A two-electron InP quantum dot in a magnetic field

Two electrons move in a continuous plane with ħω₀ = 10 meV of parabolic confinement and a perpendicular field of 2 T. InP is modelled by one band with m* = 0.08, dielectric constant 12.5 and |g*| = 1.3, taking 1 hartree = 27211.4 meV and μ_B = 0.057884 meV/T as exact. Is the ground state a singlet or a triplet?

Bounds on ε, on energies and on the fields at which levels change order are rounded outwards (lower ones down, upper ones up). Percentages come from the printed bounds.

In meV, ½ħω_c = 0.057884 × 2/0.08 = 1.447100, ħω = √(10² + 1.447100²) = 10.10416, and the effective hartree is 27211.4 × 0.08/12.5² = 13.93224. So the relative motion is p² + r²/4 + λ/r with λ = √(13.93224/10.10416) = 1.174249. If λ/r raises its lowest level of angular momentum m by ε, the energy is 10.10416(2 + m + ε) − 1.447100m, less 1.3 × 0.057884 × 2 = 0.150498 for the triplets of odd m. Only m ≥ 0 can win.

In the free state, Bazley gives ε ≥ min(λ/⟨r⟩, 2), and first order ε ≤ λ⟨r⟩/(2m + 1). The tangent 1/r ≥ 3/2a − r²/2a³ leaves an oscillator.
m | ⟨r⟩ | Bazley | a | tangent | first order
0 | √(π/2) | 0.936 | 1.7 | 1.0361 + 1(√0.5220 − 1), so 0.758 | 1.472
1 | (3/2)√(π/2) | 0.624 | 2.1 | 0.8387 + 2(√0.7464 − 1), so 0.566 | 0.736
2 | (15/8)√(π/2) | 0.499 | 2.5 | 0.7045 + 3(√0.8497 − 1), so 0.469 | 0.552

Now let f be that state times n powers of r. Rayleigh–Ritz gives upper bounds, and the inner projection λ/r ≥ λ|g⟩⟨g|r|g⟩⁻¹⟨g|, on the functions g = (free Hamiltonian − energy)f, gives lower ones.
m | at λ = 0 | simple bounds | n = 8
0 | 20.208 | [29.665, 35.082] | [31.71619, 31.71620]
1 | 28.715 | [35.019, 36.152] | [35.73570, 35.73571]
2 | 37.522 | [42.564, 43.100] | [42.95077, 42.95078]
The tangent at a = 2.9 puts m = 3 above 50.170 even with the Zeeman term, and rises by about 8.2 for each further m. So the ground state is the m = 0 singlet, with the m = 1 triplet 4.01950 to 4.01952 meV higher. Of the listed m, the simple bounds would leave m = 0 and 1 open.

The first five m have these energies at other fields, where a higher m may lie lower.
B (T) | ħω | λ | m = 0 | m = 1 | m = 2 | m = 3 | m = 4
0 | √(100 + 0²) = 10.00 | 1.180 | [31.436, 31.437] | [36.982, 36.983] | [45.399, 45.400] | [54.548, 54.549] | [64.000, 64.001]
0.5 | √(100 + 0.3618²) = 10.01 | 1.180 | [31.454, 31.455] | [36.605, 36.606] | [44.703, 44.704] | [53.459, 53.460] | [62.593, 62.594]
1 | √(100 + 0.7236²) = 10.03 | 1.179 | [31.506, 31.507] | [36.271, 36.272] | [44.064, 44.065] | [52.439, 52.440] | [61.268, 61.269]
3 | √(100 + 2.171²) = 10.23 | 1.167 | [32.061, 32.062] | [35.370, 35.371] | [42.053, 42.054] | [49.028, 49.029] | [56.761, 56.762]
4 | √(100 + 2.894²) = 10.41 | 1.157 | [32.536, 32.537] | [35.168, 35.169] | [41.365, 41.366] | [47.710, 47.711] | [54.967, 54.968]
6 | √(100 + 4.3413²) = 10.902 | 1.130 | [33.846, 33.847] | [35.219, 35.220] | [40.568, 40.569] | [45.785, 45.786] | [52.223, 52.224]

These selected pairs of levels provably change order:
m | n | between (T) | width/upper end | time
0 and 1 | 2 | 8.407 and 8.434 | 0.32% | 0.32 s
0 and 1 | 3 | 8.42509 and 8.42606 | 0.012% | 0.28 s
0 and 1 | 4 | 8.42575 and 8.42581 | 0.00071% | 0.26 s
0 and 1 | 6 | 8.42578 and 8.42580 | 0.00024% | 0.25 s
1 and 3 | 8 | 32.47379 and 32.47380 | 3.1×10⁻⁵% | 0.32 s